Barta bounds for the even (1,0) level of charges 5 and 4 in a plane at R = 1

An electron in ℝ² has H = −½Δ − 5/r_A − 4/r_B in atomic units, with A and B fixed 1 apart. With ξ = r_A+r_B and η = r_B−r_A, the even (1,0) state is f(ξ)g(η), where f has one node and g has no node. We enclose its energy E without any integral.

Bounds are rounded outwards (lower ones down, upper ones up). Gaps come from the printed bounds.

For E = −2p², 2r_Ar_B(H−E) acts on fg as the sum of
X = −(ξ²−1)∂² − ξ∂ + p²(ξ²−1) − 9ξ and Y = −(1−η²)∂² + η∂ + p²(1−η²) − η.
X's second eigenvalue α and Y's lowest β grow with p and cancel at this level, so α + β ≥ 0 at some p proves E ≥ −2p². Barta's inequality, applied between the nodes, keeps them within the ranges of Xf/f and Yg/g for trial functions with the right numbers of nodes. These ratios have poles unless Xf and Yg vanish at the nodes.

From below, take p = 2.09, t = (ξ−1)/(ξ+1) in [0,1), and f = (ξ+1)^(1.66) e^(−2.09ξ)h(t). Then Xf/f has the term (4.18×2.16 − 9)ξ ≥ 0.0288, and the rest is −7.769 − 1.926t − [t(1−t)²h″ + (0.5 − 7.04t − 1.82t²)h′]/h. Put h = (t−0.07)exp(∫v dt) with v ≈ 0.014, which makes Xf vanish at 0.07. That makes the rest
−0.633 + 0.049t − 0.002t² − 0.0002t³,
which runs from −0.633 at t = 0 to −0.587 at 1. Adding the ξ term's 0.0288, α ≥ −0.61.
Put g = exp(∫v dη) with v = 1.04 + 0.81η. Then Yg/g = 4.368 − η − 4.368η² − (1−η²)(1.892 + 1.685η + 0.656η²) + η(1.04 + 0.81η)
= 2.477 − 1.645η − 2.323η² + 1.685η³ + 0.656η⁴,
whose turning and end values are 0.770 at η = −1, 2.722 at −0.28, 0.772 at 0.88 and 0.850 at 1. So β ≥ 0.77, α + β ≥ 0.16, and E ≥ −2(2.09)² ≥ −8.74. Here and below, coefficients are shown rounded, but each step and value uses the exact ones.

From above, take p = 2.045, and f = (ξ+1)^(1.7) e^(−2.045ξ)h(t). Then Xf/f has the term (4.09×2.2 − 9)ξ ≤ −0.002, and the rest is −7.803 − 2.04t − [t(1−t)²h″ + (0.5 − 6.78t − 1.9t²)h′]/h. Put h = (t−0.0725)exp(∫v dt) with v ≈ 0.0123, which makes Xf vanish at 0.0725. That makes the rest
−0.9126 − 0.0091t − 0.0009t² − 0.0002t³,
which runs from −0.9126 at t = 0 to −0.9228 at 1. Adding the ξ term's −0.002, α ≤ −0.914.
Put g = exp(∫v dη) with v = 1.822 + 0.083η. Then Yg/g = 4.1820 − η − 4.1820η² − (1−η²)(3.4027 + 0.3025η + 0.0069η²) + η(1.822 + 0.083η)
= 0.7793 + 0.5195η − 0.7032η² + 0.3025η³ + 0.0069η⁴,
whose turning and end values are −0.7390 at η = −1, 0.9043 at 0.63, 0.9022 at 0.87 and 0.9050 at 1. So β ≤ 0.905, α + β ≤ −0.009, and E ≤ −2(2.045)² ≤ −8.364.

At p = 2.09, α's floor −0.61 becomes −6.38 with the node 0.07 at 0.06 and −1.77 with the node 0.07 at 0.08. At p = 2.09, β's floor 0.77 becomes −0.19 without the coefficient 1.04 and −0.04 without the coefficient 0.81. Without (ξ+1)^(1.66), Xf/f would fall like −6.91ξ and give no bound.

Tuning p, the nodes and the polynomials in the two exponents, of the listed degrees in t and η, gives these bounds on E. It starts from a fit to the finite-difference results below. The slack is how far the floors lie under α and β at the true p.
degrees | lower | upper | gap/(−E) | slack under α, β | time
1, 0 | −10.7 | −6.2 | 54% | 0.0002, 2 | 60 ms
1, 1 | −9.41 | −8.36 | 13% | 0.0002, 0.9 | 60 ms
2, 2 | −8.55 | −8.37 | 2.1% | 5×10⁻⁶, 0.2 | 70 ms
2, 3 | −8.412 | −8.380 | 0.38% | 5×10⁻⁶, 0.03 | 80 ms
3, 4 | −8.3898 | −8.3824 | 0.088% | <10⁻⁶, 0.005 | 0.1 s
4, 6 | −8.3865 | −8.3847 | 0.021% | <10⁻⁶, 0.001 | 0.1 s
5, 8 | −8.38535 | −8.38518 | 0.0020% | <10⁻⁶, 8×10⁻⁵ | 0.1 s

Finite differences, uncertified, give E ≈ −8.38527 and α = −β ≈ −0.8980, with f vanishing at t ≈ 0.072. At degree 2, the best Yg/g touches its floor at −1.00 (weight 0.11) and 0.88 (weight 0.89), the weights being the Lagrange multipliers of the search for the highest floor. As a distribution these have ⟨η⟩ = 0.67 and ⟨η²⟩ = 0.80, against the true 0.84 and 0.77.